Temple and Lehmann bounds for the Yukawa (Debye–Hückel) potential in the s wave

In the continuum in three dimensions, H = −½∇² + V(r) in atomic units, with V(r) = −e^(−0.1r)/r. Bound the lowest level E with ℓ = 0, using N-term polynomials in r times r e^(−r) or in r² times r e^(−0.3r²) as reduced radial functions. Errors are relative to the binding energy.

Bounds are rounded outwards (lower ones down, upper ones up), and Temple's parameter ρ is rounded down. Errors and the gap come from the printed numbers; errors marked "under" are worst cases, rounded up.

Temple's bound, E ≥ ⟨H⟩ − σ²/(ρ − ⟨H⟩) with σ² = ⟨H²⟩ − ⟨H⟩², follows from (H − E)(H − ρ) ≥ 0. It needs a ρ above ⟨H⟩ and no higher than the rest of this sector's spectrum. Interval arithmetic shows V ≥ −1/r. That Coulomb potential, a constant plus ½[−b/r] with b = 2, adds ½[−b²/(2n + 2)²] to that constant for n nodes. It therefore has its second level at ½[−(2/4)²] ≈ −0.1250, so take ρ = −0.125. For reference, node counting gives −0.407058031 < E < −0.407058030. The tables give the N-term Ritz upper bound, that state's variance and Temple bound, and Lehmann's lower bound. Brackets give errors from the middle of the node count's interval.

For u = r e^(−r), Hu/u = 1/r − 0.5 − e^(−0.1r)/r. ⟨1/r⟩ = 1 and ⟨e^(−0.1r)/r⟩ = 400/441 ≈ 0.90702948, so ⟨H⟩ ≈ −0.40702948. The square is 1/r² − 1/r + 0.25 − 2e^(−0.1r)/r² + e^(−0.1r)/r + e^(−0.2r)/r², so ⟨H²⟩ ≈ 2.00000000 − 1.00000000 + 0.25000000 − 3.80952381 + 0.90702948 + 1.81818182 ≈ 0.16568749 and σ² ≈ 0.00001449. Temple subtracts 0.00001449/0.2820 ≈ 0.00005138.
With u normalized and ru added, the matrices of 1, H and H² are S ≈ [[1, 1.5], [1.5, 3]], H ≈ [[−0.407029, −0.613838], [−0.613838, −0.734054]] and G ≈ [[0.165687, 0.248957], [0.248957, 1.09408]]. From the unrounded entries, Ritz's equation is λ² + 0.151505803λ − 0.104020130 ≈ 0. Lehmann's bound, the best Temple bound in the span, is the root below ρ of det(G − ρH − λ(H − ρS)), here λ² − 2.19940539λ − 1.06102881 ≈ 0.
N | Ritz | its σ² | its Temple bound | Lehmann
1 | −0.407029 (0.0071%) | 0.0000145 | −0.407081 (0.0056%) | −0.407081 (0.0056%)
2 | −0.4070513 (0.0017%) | 0.0000285 | −0.407153 (0.023%) | −0.407074 (0.0039%)
3 | −0.4070580276 (under 9×10⁻⁷%) | 2.95×10⁻⁸ | −0.40705814 (0.000027%) | −0.407058047 (4.1×10⁻⁶%)
At N = 3, the Ritz state's innermost 1% of probability carries 83% of σ², and its outermost 1% carries 2%. The node count's ρ = −0.05 would take Lehmann's bound to −0.4070580379 (1.8×10⁻⁶%).

For u = r e^(−0.3r²), Hu/u = 0.9 − 0.18r² − e^(−0.1r)/r. ⟨r²⟩ = 5/2 = 2.5 and ⟨e^(−0.1r)/r⟩ ≈ 0.780925, so ⟨H⟩ ≈ −0.330925. The square is 0.81 − 0.324r² + 0.0324r⁴ − 1.8e^(−0.1r)/r + 0.36r e^(−0.1r) + e^(−0.2r)/r², so ⟨H²⟩ ≈ 0.8100 − 0.8100 + 0.3375 − 1.4057 + 0.4426 + 1.0434 ≈ 0.4178 and σ² ≈ 0.3083. Temple subtracts 0.3083/0.2059 ≈ 1.497.
Adding r²u gives S ≈ [[1, 2.5], [2.5, 10.4167]], H ≈ [[−0.330925, −0.85437], [−0.85437, −0.488509]] and G ≈ [[0.417813, 0.539592], [0.539592, 2.92987]]. From the unrounded entries, Ritz's equation is λ² − 0.0806893λ − 0.136389 ≈ 0. Lehmann's is λ² + 0.400182λ − 1.93565 ≈ 0.
N | Ritz | its σ² | its Temple bound | Lehmann
1 | −0.3309 (19%) | 0.308 | −1.83 (350%) | −1.83 (350%)
2 | −0.331 (19%) | 0.299 | −1.79 (340%) | −1.61 (296%)
3 | −0.375 (7.9%) | 0.280 | −1.50 (268%) | −1.153 (183%)
4 | −0.3769 (7.4%) | 0.290 | −1.53 (276%) | −1.118 (175%)
6 | −0.389 (4.4%) | 0.286 | −1.48 (264%) | −0.979 (141%)
8 | −0.394 (3.2%) | 0.281 | −1.44 (254%) | −0.914 (125%)
At N = 8 (0.9 s), the Ritz state's innermost 1% of probability carries 82% of σ², and its outermost 1% carries 1%.

With ρ = −0.125, the tables give at best −0.407058047 ≤ E ≤ −0.4070580276, a gap of 4.8×10⁻⁶%.